Temple's inequality by Wick ordering in two dimensions

(a) A particle in two dimensions has H = −∇² + V with V = x⁴/4 + y⁴/4 + x²y/10 + xy/5 + y² (ħ²/2m = 1). E₀ is its lowest energy. Enclose E₀ from the mean and variance of H in a Gaussian.
(b) As in (a), with V = x⁴/4 + y⁴/4 + x²y/10 + xy/5 + 4y².

Bounds are rounded outwards (lower ones down, upper ones up), and energy variances are rounded up. Gaps and percentages come from the rounded numbers as printed.

(a) The ground state is unchanged by every reversal of coordinates that keeps V; let E₁ be the next such level. With V₀ = 9x²/16 + y²,
  V − V₀ = (1/4)(x² − y²/4 − 49/40)² + (15/64)(y² − 13/30)² + (1/8)(xy + 2x/5 + 3/5)² + (3/100)(x + 5y/6 − 1)² + (7/240)(y + 6/7)² − 4331/8400
V₀'s first such excited state is the one that grows as x times its Gaussian, at 3/4 + 1 + 3/2 = 13/4, so E₁ ≥ 13/4 − 4331/8400 > 27/10 = ρ. If E₁ ≥ ρ, then (H − E₀)(H − ρ) ≥ 0, so a state of mean energy η < ρ and variance σ² gives Temple's bounds η − σ²/(ρ − η) ≤ E₀ ≤ η.

If a Gaussian φ² gives x the variance α, the Wick powers :x²: = x² − α, :x³: = x³ − 3αx and :x⁴: = x⁴ − 6αx² + 3α² are orthogonal, with ⟨(:xⁿ:)²⟩ = n!αⁿ. Mixed powers are their products. In them, the constant term of Hφ/φ is η and the rest gives σ².

Take φ = e^(−x²/2 − y²/2), with variances (1/2, 1/2). Then
  Hφ/φ = x⁴/4 + y⁴/4 + x²y/10 − x² + xy/5 + 2
    = (1/4):x⁴: + (1/4):y⁴: + (1/10):x²y: − (1/4):x²: + (1/5):xy: + (3/4):y²: + (1/20):y: + 15/8
  σ² = (1/4)²(3/2) + (1/4)²(3/2) + (1/10)²(1/4) + (1/4)²(1/2) + (1/5)²(1/4) + (3/4)²(1/2) + (1/20)²(1/2) ≤ 0.514
with 55% of that from :y²:. So η = 15/8 and E₀ ≥ 15/8 − 0.514/(27/10 − 15/8) = 8263/6600 > 1.251.

Take φ = e^(−x²/2 − 2y²/3), with variances (1/2, 3/8). Then
  Hφ/φ = x⁴/4 + y⁴/4 + x²y/10 − x² + xy/5 − 7y²/9 + 7/3
    = (1/4):x⁴: + (1/4):y⁴: + (1/10):x²y: − (1/4):x²: + (1/5):xy: − (31/144):y²: + (1/20):y: + 1409/768
  σ² = (1/4)²(3/2) + (1/4)²(243/512) + (1/10)²(3/16) + (1/4)²(1/2) + (1/5)²(3/16) + (31/144)²(9/32) + (1/20)²(3/8) ≤ 0.179
with 52% of that from :x⁴:. So η = 1409/768 and E₀ ≥ 1409/768 − 0.179/(27/10 − 1409/768) > 1.627.

So 1.627 ≤ E₀ ≤ 1.835, a gap of 11% of the zero-point energy (1.81). Numerically (uncertified) E₀ ≈ 1.8068. On the same scale the lower bounds 1.251 and 1.627 miss it by 31% and 9.9%, and the upper bounds 1.875 and 1.835 by 3.8% and 1.6%.

(b) With V₀ = 9x²/16 + 4y²,
  V − V₀ = (1/4)(x² − y²/4 − 49/40)² + (15/64)(y² − 13/30)² + (1/8)(xy + 2x/5 + 3/5)² + (3/100)(x + 5y/6 − 1)² + (7/240)(y + 6/7)² − 4331/8400
V₀'s first such excited state is the one that grows as x times its Gaussian, at 3/4 + 2 + 3/2 = 17/4, so E₁ ≥ 17/4 − 4331/8400 > 37/10 = ρ.

Take φ = e^(−x²/2 − y²), with variances (1/2, 1/4). Then
  Hφ/φ = x⁴/4 + y⁴/4 + x²y/10 − x² + xy/5 + 3
    = (1/4):x⁴: + (1/4):y⁴: + (1/10):x²y: − (1/4):x²: + (1/5):xy: + (3/8):y²: + (1/20):y: + 175/64
  σ² = (1/4)²(3/2) + (1/4)²(3/32) + (1/10)²(1/8) + (1/4)²(1/2) + (1/5)²(1/8) + (3/8)²(1/8) + (1/20)²(1/4) ≤ 0.156
with 60% of that from :x⁴:. So η = 175/64 and E₀ ≥ 175/64 − 0.156/(37/10 − 175/64) > 2.572.

So 2.572 ≤ E₀ ≤ 2.735, a gap of 6.0% of the zero-point energy. Numerically (uncertified) E₀ ≈ 2.7113. On the same scale the lower bound misses it by 5.1%, and the upper by 0.87%.